Anticommuting sets for eight Majorana fermions with ten couplings

The γᵢ are Hermitian, with γᵢγⱼ + γⱼγᵢ = 2δᵢⱼ, and act on 16 states, of both fermion parities. A string is a Hermitian product such as iγ₁γ₂, and squares to 1. Enclose the lowest eigenvalue E₀ of
  (a) H = 4iγ₁γ₃ + 3iγ₂γ₆ + 2γ₁γ₂γ₆γ₇ − γ₁γ₃γ₅γ₇ + γ₁γ₃γ₅γ₈ − γ₁γ₃γ₆γ₇ − 2γ₁γ₄γ₆γ₇ − 3γ₁γ₆γ₇γ₈ + 4γ₂γ₃γ₅γ₆ + 3γ₂γ₄γ₆γ₇
  (b) H = 3iγ₁γ₃ − 2iγ₂γ₆ + 3γ₁γ₂γ₆γ₇ − 3γ₁γ₃γ₅γ₇ − 3γ₁γ₃γ₅γ₈ − γ₁γ₃γ₆γ₇ + γ₁γ₄γ₆γ₇ − 2γ₁γ₆γ₇γ₈ + γ₂γ₃γ₅γ₆ + 2γ₂γ₄γ₆γ₇

Bounds are rounded outwards (lower ones down, upper ones up). Percentages come from the rounded numbers as printed.

(a) Giving each term its own lowest eigenvalue, E₀ ≥ −24. These terms anticommute:
  iγ₁γ₃ with γ₁γ₂γ₆γ₇, γ₁γ₄γ₆γ₇, γ₁γ₆γ₇γ₈, γ₂γ₃γ₅γ₆
  iγ₂γ₆ with γ₁γ₃γ₆γ₇, γ₁γ₄γ₆γ₇, γ₁γ₆γ₇γ₈
  γ₁γ₂γ₆γ₇ with γ₁γ₃γ₅γ₈, γ₁γ₃γ₆γ₇, γ₁γ₄γ₆γ₇, γ₁γ₆γ₇γ₈, γ₂γ₄γ₆γ₇
  γ₁γ₃γ₅γ₇ with γ₁γ₃γ₅γ₈, γ₁γ₃γ₆γ₇, γ₂γ₄γ₆γ₇
  γ₁γ₃γ₅γ₈ with γ₁γ₄γ₆γ₇
  γ₁γ₃γ₆γ₇ with γ₁γ₄γ₆γ₇, γ₁γ₆γ₇γ₈
  γ₁γ₄γ₆γ₇ with γ₁γ₆γ₇γ₈, γ₂γ₃γ₅γ₆, γ₂γ₄γ₆γ₇
  γ₁γ₆γ₇γ₈ with γ₂γ₃γ₅γ₆
A sum Σ aP of mutually anticommuting strings squares to Σ a², so it is at least −√(Σ a²). Splitting the terms into such groups,
  4iγ₁γ₃ + 4γ₂γ₃γ₅γ₆ − 2γ₁γ₄γ₆γ₇ − 3γ₁γ₆γ₇γ₈ ≥ −√(16 + 16 + 4 + 9) = −3√5
  3iγ₂γ₆ − γ₁γ₃γ₆γ₇ ≥ −√(9 + 1) = −√10
  −γ₁γ₃γ₅γ₇ + γ₁γ₃γ₅γ₈ ≥ −√(1 + 1) = −√2
  2γ₁γ₂γ₆γ₇ + 3γ₂γ₄γ₆γ₇ ≥ −√(4 + 9) = −√13
and E₀ ≥ −√2 − 3√5 − √10 − √13 ≥ −14.8903.

Putting a = ⟨P⟩ gives Σ⟨P⟩² ≤ 1 on any such set. These inequalities can be added with weights, even where the sets overlap. The weighted sets
  1 × {γ₁γ₃γ₅γ₇, γ₂γ₄γ₆γ₇}
  6 × {γ₁γ₂γ₆γ₇, γ₁γ₄γ₆γ₇, γ₂γ₄γ₆γ₇}
  2 × {γ₁γ₃γ₅γ₇, γ₁γ₃γ₅γ₈}
  11 × {iγ₁γ₃, γ₁γ₄γ₆γ₇, γ₁γ₆γ₇γ₈, γ₂γ₃γ₅γ₆}
  6 × {iγ₂γ₆, γ₁γ₃γ₆γ₇, γ₁γ₄γ₆γ₇, γ₁γ₆γ₇γ₈}
add up to 11⟨iγ₁γ₃⟩² + 6⟨iγ₂γ₆⟩² + 6⟨γ₁γ₂γ₆γ₇⟩² + 3⟨γ₁γ₃γ₅γ₇⟩² + 2⟨γ₁γ₃γ₅γ₈⟩² + 6⟨γ₁γ₃γ₆γ₇⟩² + 23⟨γ₁γ₄γ₆γ₇⟩² + 17⟨γ₁γ₆γ₇γ₈⟩² + 11⟨γ₂γ₃γ₅γ₆⟩² + 7⟨γ₂γ₄γ₆γ₇⟩² ≤ 26. By Cauchy–Schwarz, with each squared coupling divided by its coefficient in that sum,
  ⟨H⟩² ≤ 26·(16/11 + 9/6 + 4/6 + 1/3 + 1/2 + 1/6 + 4/23 + 9/17 + 16/11 + 9/7) = 18938933/90321,
so E₀ ≥ −14.4805.

For an upper bound, start from the state with iγ₁γ₃ = iγ₂γ₆ = iγ₅γ₈ = −1, iγ₄γ₇ = 1. With c = cos θ and s = sin θ, U = exp(iθG/2) has U†PU = cP + i·sPG if P anticommutes with G. Apply U in turn for
  G = γ₁γ₂γ₅γ₆, c₁ = 21/29, s₁ = 20/29
  G = γ₁γ₂γ₇γ₈, c₂ = 24/25, s₂ = 7/25
  G = γ₁γ₂γ₃γ₇, c₃ = 24/25, s₃ = −7/25
Only products of the fixed strings have nonzero means in the starting state, so ⟨iγ₁γ₃⟩ = −c₁c₂ = −504/725, ⟨iγ₂γ₆⟩ = −c₂c₃ = −576/625, ⟨γ₁γ₂γ₆γ₇⟩ = ⟨γ₁γ₃γ₅γ₇⟩ = ⟨γ₁γ₄γ₆γ₇⟩ = 0, ⟨γ₁γ₃γ₅γ₈⟩ = ⟨γ₂γ₄γ₆γ₇⟩ = −1, ⟨γ₁γ₃γ₆γ₇⟩ = −c₂s₃ = 168/625, ⟨γ₁γ₆γ₇γ₈⟩ = s₂ = 7/25, ⟨γ₂γ₃γ₅γ₆⟩ = −s₁c₂ = −96/145. This gives ⟨H⟩ = 4·(−504/725) + 3·(−576/625) − 1 − 168/625 − 3·(7/25) + 4·(−96/145) + 3·(−1) ≤ −13.3025.

Hence −14.4805 ≤ E₀ ≤ −13.3025, a gap of 8.9% of the trial energy's depth below the spectrum's mean (at 0). Numerically (uncertified) E₀ ≈ −13.5792, so the lower bound has 77% of the slack. In the numerical ground state the sets have Σ⟨P⟩² ≈ 0.96, 1.00, 0.96, 0.98, 1.00. Equality in the bound would need, among other things, ⟨γ₁γ₂γ₆γ₇⟩ ≈ −0.60 and ⟨γ₁γ₃γ₅γ₇⟩ ≈ 0.60, where that state has −0.15 and −0.08.

(b) Term by term, E₀ ≥ −21. Grouping the terms,
  3iγ₁γ₃ + γ₂γ₃γ₅γ₆ − 2γ₁γ₆γ₇γ₈ ≥ −√(9 + 1 + 4) = −√14
  −2iγ₂γ₆ − γ₁γ₃γ₆γ₇ ≥ −√(4 + 1) = −√5
  −3γ₁γ₃γ₅γ₇ + 2γ₂γ₄γ₆γ₇ ≥ −√(9 + 4) = −√13
  3γ₁γ₂γ₆γ₇ + γ₁γ₄γ₆γ₇ − 3γ₁γ₃γ₅γ₈ ≥ −√(9 + 1 + 9) = −√19
and E₀ ≥ −√5 − √13 − √14 − √19 ≥ −13.9422.

The weighted sets
  2 × {γ₁γ₃γ₅γ₇, γ₂γ₄γ₆γ₇}
  5 × {γ₁γ₂γ₆γ₇, γ₁γ₄γ₆γ₇, γ₂γ₄γ₆γ₇}
  10 × {γ₁γ₃γ₅γ₇, γ₁γ₃γ₅γ₈}
  7 × {iγ₁γ₃, γ₁γ₂γ₆γ₇, γ₁γ₄γ₆γ₇, γ₁γ₆γ₇γ₈}
  4 × {iγ₁γ₃, γ₁γ₄γ₆γ₇, γ₁γ₆γ₇γ₈, γ₂γ₃γ₅γ₆}
  6 × {iγ₂γ₆, γ₁γ₃γ₆γ₇, γ₁γ₄γ₆γ₇, γ₁γ₆γ₇γ₈}
add up to 11⟨iγ₁γ₃⟩² + 6⟨iγ₂γ₆⟩² + 12⟨γ₁γ₂γ₆γ₇⟩² + 12⟨γ₁γ₃γ₅γ₇⟩² + 10⟨γ₁γ₃γ₅γ₈⟩² + 6⟨γ₁γ₃γ₆γ₇⟩² + 22⟨γ₁γ₄γ₆γ₇⟩² + 17⟨γ₁γ₆γ₇γ₈⟩² + 4⟨γ₂γ₃γ₅γ₆⟩² + 7⟨γ₂γ₄γ₆γ₇⟩² ≤ 34. By Cauchy–Schwarz,
  ⟨H⟩² ≤ 34·(9/11 + 4/6 + 9/12 + 9/12 + 9/10 + 1/6 + 1/22 + 4/17 + 1/4 + 4/7) = 404771/2310,
so E₀ ≥ −13.2373.

For an upper bound, start from the state with iγ₁γ₃ = iγ₄γ₇ = −1, iγ₂γ₆ = iγ₅γ₈ = 1. Apply U in turn for
  G = iγ₇γ₈, c₁ = 15/17, s₁ = −8/17
  G = γ₂γ₃γ₆γ₇, c₂ = 24/25, s₂ = −7/25
  G = γ₃γ₆γ₇γ₈, c₃ = 12/13, s₃ = −5/13
Then ⟨iγ₁γ₃⟩ = −c₂c₃ = −288/325, ⟨iγ₂γ₆⟩ = c₃ = 12/13, ⟨γ₁γ₂γ₆γ₇⟩ = s₂ = −7/25, ⟨γ₁γ₃γ₅γ₇⟩ = −s₁ = 8/17, ⟨γ₁γ₃γ₅γ₈⟩ = c₁c₂ = 72/85, ⟨γ₁γ₃γ₆γ₇⟩ = ⟨γ₁γ₄γ₆γ₇⟩ = 0, ⟨γ₁γ₆γ₇γ₈⟩ = −c₂s₃ = 24/65, ⟨γ₂γ₃γ₅γ₆⟩ = s₁s₂ = 56/425, ⟨γ₂γ₄γ₆γ₇⟩ = −c₁c₂ = −72/85. This gives ⟨H⟩ = 3·(−288/325) − 2·(12/13) + 3·(−7/25) − 3·(8/17) − 3·(72/85) − 2·(24/65) + 56/425 + 2·(−72/85) ≤ −11.5983.

Hence −13.2373 ≤ E₀ ≤ −11.5983, a gap of 14% of the trial energy's depth below the spectrum's mean (at 0). Numerically E₀ ≈ −11.8023, so the lower bound has 88% of the slack. In the ground state the sets have Σ⟨P⟩² ≈ 0.92, 0.80, 0.92, 1.00, 0.93, 0.96. Equality in the bound would need, among other things, ⟨γ₁γ₂γ₆γ₇⟩ ≈ −0.64, ⟨γ₂γ₃γ₅γ₆⟩ ≈ −0.64 and ⟨γ₁γ₃γ₅γ₇⟩ ≈ 0.64, where that state has −0.28, 0.12 and 0.47.